Magnetization steps of spins 1/2 on a pentagonal trapezohedron

All 12 sites have spin s = 1/2. H = Σ J Sᵢ·Sⱼ over 20 bonds:
J = 1 on the path 1–2–…–10, 1–10, 1–11, 2–12, 3–11, 4–12, 5–11, 6–12, 7–11, 8–12, 9–11, 10–12
Bound the lowest energy E(S) of each total spin. With M the total Sᶻ, which M are provably the ground state's in H − hM?

Bounds on E(S) are rounded outwards (lower ones down, upper ones up), and the largest ε is rounded up. Gaps, steps and percentages come from the printed numbers.

The polarized state has E(6) = 20×0.25 = 5. A magnon Σ uᵢS⁻ᵢ lowers this by ε if εuᵢ = Σⱼ J sⱼ(uᵢ − uⱼ). Here Σⱼ J sⱼ is 1.5 on {1…10} and 2.5 on {11,12}, which leads to ε(ε − 3)(ε² − (5/2)ε + 5/4)²(ε² − (7/2)ε + 11/4)²(ε² − 5ε + 5) = 0. The largest ε is the top root of ε² − 5ε + 5, just under 3.6181. Magnons are bosons whose hard cores and SᶻSᶻ repulsion (J > 0) only raise the energy, so E(6 − k) ≥ 5 − 3.6181k, and ε is the saturation field.

For S = 4, split H − (40/11)M into solvable pieces and their symmetry images, whose minima add up to a lower bound. S(A) sums the spins on the sites A, and a ⊗ b → c gives the sizes of two spins and of their sum. M′ is a piece's own M:
  S₁·S₂ − M′ is least at 1/2 ⊗ 1/2 → 0: −3/4 − 1×0 = −3/4; likewise S₁·S₁₀, S₂·S₃, S₃·S₄, S₄·S₅, S₅·S₆, S₆·S₇, S₇·S₈, S₈·S₉ and S₉·S₁₀
  (4/11) S₁₁·S(1,3) − (6/11)M′ is least at 1/2 ⊗ 1 → 1/2: (4/11)×(−1) − (6/11)×(1/2) = −7/11 [10 images]
  (1/11) S₁₁·S(1,3,5) − (2/11)M′ is least at 1/2 ⊗ 3/2 → 1: (1/11)×(−5/4) − (2/11)×1 = −13/44 [10 images]
Bonds in several pieces get their full J: 2×4/11 + 3×1/11 = 1 on 1–11 (and bonds equivalent by symmetry). The pieces' fields total 2×1 + 2×6/11 + 3×2/11 = 40/11 on 1…10; 5×6/11 + 5×2/11 = 40/11 on 11, 12. The sum is −10×3/4 − 10×7/11 − 10×13/44 = −185/11, so at M = S, E(S) ≥ −185/11 + (40/11)S.

A moment bound minimizes ⟨H⟩ requiring only ⟨O†O⟩ ≥ 0 for spin polynomials O of a given degree (at degree 3, scalars and vectors on connected sites), and that S² acts as S(S+1) in the moments used. From degree 2 it also uses two facts about a sector's lowest state: ⟨[H, Sᵢ·Sⱼ×Sₖ]⟩ = 0, and ⟨[O, [H, O]]⟩ ≥ 0 for O = Σ c Sᵢ·Sⱼ. At S = 4 the sizes are 8 (<0.1 s), 107 (0.1 s) and 446 (0.5 s) moments. Certified bounds on E(S), with the pieces retuned for each S:
S | multiplets | magnons ≥ | pieces ≥ | degree 1 ≥ | degree 2 ≥ | degree 3 ≥ | trial ≤
5 | 11 | 1.381 | 1.363 | −7.318 | 1.381 | 1.381 | 1.382
4 | 54 | −2.237 | −2.273 | −9.925 | −1.818 | −1.782 | −1.779
3 | 154 | −5.855 | −5.334 | −11.975 | −4.048 | −3.987 | −3.960
2 | 275 | −9.473 | −7.000 | −13.494 | −5.773 | −5.712 | −5.675
1 | 297 | −13.091 | −8.000 | −14.500 | −6.930 | −6.884 | −6.855
0 | 132 | −16.709 | −8.000 | −15.001 | −7.481 | −7.455 | −7.452

Relative to the spectrum's width, about 5 + 7.452 = 12.452, the worst gaps to the trial energies are 74% for magnons (at S = 0), 11% for pieces (at S = 3), 70% for degree 1 (at S = 5), 0.79% for degree 2 (at S = 2) and 0.30% for degree 3 (at S = 2).

M = S is lowest wherever its trial energy − hS is below the lower bound − hS′ of every other spin S′. That proves these steps below saturation:
  M = 0 between h = 0 and −6.884 + 7.452 = 0.568
  M = 1 between h = −6.855 + 7.455 = 0.6 and −5.712 + 6.855 = 1.143
  M = 2 between h = −5.675 + 6.884 = 1.209 and −3.987 + 5.675 = 1.688
  M = 3 between h = −3.96 + 5.712 = 1.752 and −1.782 + 3.96 = 2.178
  M = 4 between h = −1.779 + 3.987 = 2.208 and 1.381 + 1.779 = 3.16
  M = 5 between h = 1.382 + 1.782 = 3.164 and 5 − 1.382 = 3.618
The widest of these, at 2/3 of the full M, spans 26% of the saturation field. The graph is bipartite, so Lieb–Mattis gives S = 0 at h = 0 without any numerics.